Cutting a seven-site cluster with 10 bonds into fragments: lower bounds in the Hubbard model

The seven sites have one orbital each, and the 10 bonds are 1–2–3–4–5, 1–4, 1–5, 1–6, 2–6, 2–7 and 4–6. The Hamiltonian is H = −t Σ hᵢⱼ + U Σ nᵢ↑nᵢ↓, where hᵢⱼ = Σσ (c†ᵢσ cⱼσ + h.c.) hops along a bond. Here t = −1 and U = 8, so energies are in units of |t|.

We bound E₀, the lowest energy of this finite lattice model with seven electrons, using interacting pieces of at most five sites.

Bounds are rounded outwards (lower ones down, upper ones up), unless marked “about”. Gaps and percentages come from the printed numbers.

From above, the best determinant found gives −1.967 and a Lanczos vector of spin 1/2 over 1225 determinants gives E₀ ≤ −2.546, with a hopping energy of −4.72. For a lower bound, put xᵢ = nᵢ − 1 and qᵢ = xᵢ²/2. Since Σxᵢ = 0, the on-site terms equal 8Σqᵢ, and any multiple μΣxᵢ can be subtracted. If H is cut into pieces, E₀ is at least the sum of their lowest eigenvalues, each taken over all electron numbers N and spins S (Anderson's bound).

Start with the stars (a site and its neighbours). A piece that lies inside a larger one is dropped. Each term is shared equally among those of the four pieces that contain it. Here μ = 0.

piece | how many | N, S | energy ≥
(1/2)(h₁₂ + h₂₃ + h₂₆) + (1/3)h₁₆ + h₂₇ + (8/3)(q₁ + q₂ + q₃ + q₆) + 8q₇ | 1 | 5, 1/2 | −1.0993
(1/2)(h₁₂ + h₁₄ + h₁₅ + h₂₆ + h₄₅ + h₄₆) + (1/3)h₁₆ + (8/3)(q₁ + q₂ + q₄ + q₆) + 4q₅ | 1 | 5, 1/2 | −1.0676
(1/2)(h₁₄ + h₁₅ + h₃₄ + h₄₅ + h₄₆) + (1/3)h₁₆ + (8/3)(q₁ + q₃ + q₄ + q₆) + 4q₅ | 1 | 5, 1/2 | −0.9609
(1/2)(h₂₃ + h₃₄) + (8/3)(q₂ + q₃ + q₄) | 1 | 3, 1/2 | −0.4988

So E₀ ≥ −1.0993 − 1.0676 − 0.9609 − 0.4988 = −3.6266. The pieces' ground states disagree: ⟨h₁₆⟩ is −0.90 in {1, 2, 3, 6, 7} but −0.09 in {1, 2, 4, 5, 6} (the trial state has −0.51), and ⟨q₂⟩ is 0.039 in {2, 3, 4} but 0.085 in {1, 2, 3, 6, 7} (the trial state has 0.051). Moving a little of a term to the piece where it contributes the higher energy raises the sum.

The next table tunes the shares, then adds a free-electron piece that spans the whole graph (its minimum is −Σ|one-electron levels|), and then lets overlapping pieces trade terms Sᵢ·Sⱼ, xᵢxⱼ and longer hops that cancel in the sum. Each entry has its own tuned μ. A linking piece is a bond that those rings miss, with its neighbours if that makes at most six.

pieces | how many | sites in each | equal | tuned | free piece | trades | gap/hopping energy | seconds
bonds | 10 | 2 | −10.620 | −10.421 | −6.825 | −6.825 | 91% | 1.2
stars | 4 | 3–5 | −3.627 | −2.985 | −2.985 | −2.901 | 7.5% | 2.9
connected triples | 17 | 3 | −6.026 | −4.379 | −4.368 | −4.244 | 36% | 4.1
connected sets of four | 20 | 4 | −4.960 | −3.433 | −3.432 | −3.242 | 15% | 15
fused triangles and squares (joined in pairs where they share a bond) with linking pieces | 4 | 4–5 | −3.589 | −3.064 | −3.064 | −2.951 | 8.6% | 3.9

For the stars, the three steps remove 59%, 0% and 8% of the equal shares' gap. Without the free piece, the tuned bonds do worse than simply dropping U, which gives about −9.25.

Here is a whole certificate on the stars, with the shares from the column “tuned” rounded. Here μ = 0. A piece's slack is its mean in the trial state less its bound.

piece | copies | N, S | energy ≥ | slack
0.45h₁₂ + 0.1h₁₆ + 0.65h₂₃ + 0.6h₂₆ + h₂₇ + 7.95q₂ + 0.85q₃ + 0.95q₆ + 8q₇ + 0.05x₁ | 1 | 4, 1 | −0.923 | 0.139
0.55(h₁₂ + h₄₆) + 0.65h₁₄ + 0.85h₁₅ + 0.8h₁₆ + 0.4h₂₆ + 0.5h₄₅ + 7.85q₁ + 0.1q₂ + 1.2q₄ + 5.7q₅ + 6.1q₆ − 0.15(x₁ + x₆) − 0.05x₅ | 1 | 5, 1/2 | −1.122 | 0.117
0.35h₁₄ + 0.15h₁₅ + 0.1h₁₆ + 0.55h₃₄ + 0.5h₄₅ + 0.45h₄₆ + 0.15q₁ + 1.5q₃ + 6.1q₄ + 2.3q₅ + 0.95q₆ + 0.1x₁ − 0.1x₃ + 0.05x₅ + 0.15x₆ | 1 | 5, 1/2 | −0.623 | 0.106
0.35h₂₃ + 0.45h₃₄ − 0.05q₂ + 5.65q₃ + 0.7q₄ + 0.1x₃ | 1 | 3, 1/2 | −0.342 | 0.102

So E₀ ≥ −0.923 − 1.122 − 0.623 − 0.342 = −3.010. The slacks add up to 0.464, which is this certificate's gap, and 30% of that lies in the piece on {1, 2, 3, 6, 7}. The best entry in the table of all the cuts gives −2.901 ≤ E₀ ≤ −2.546.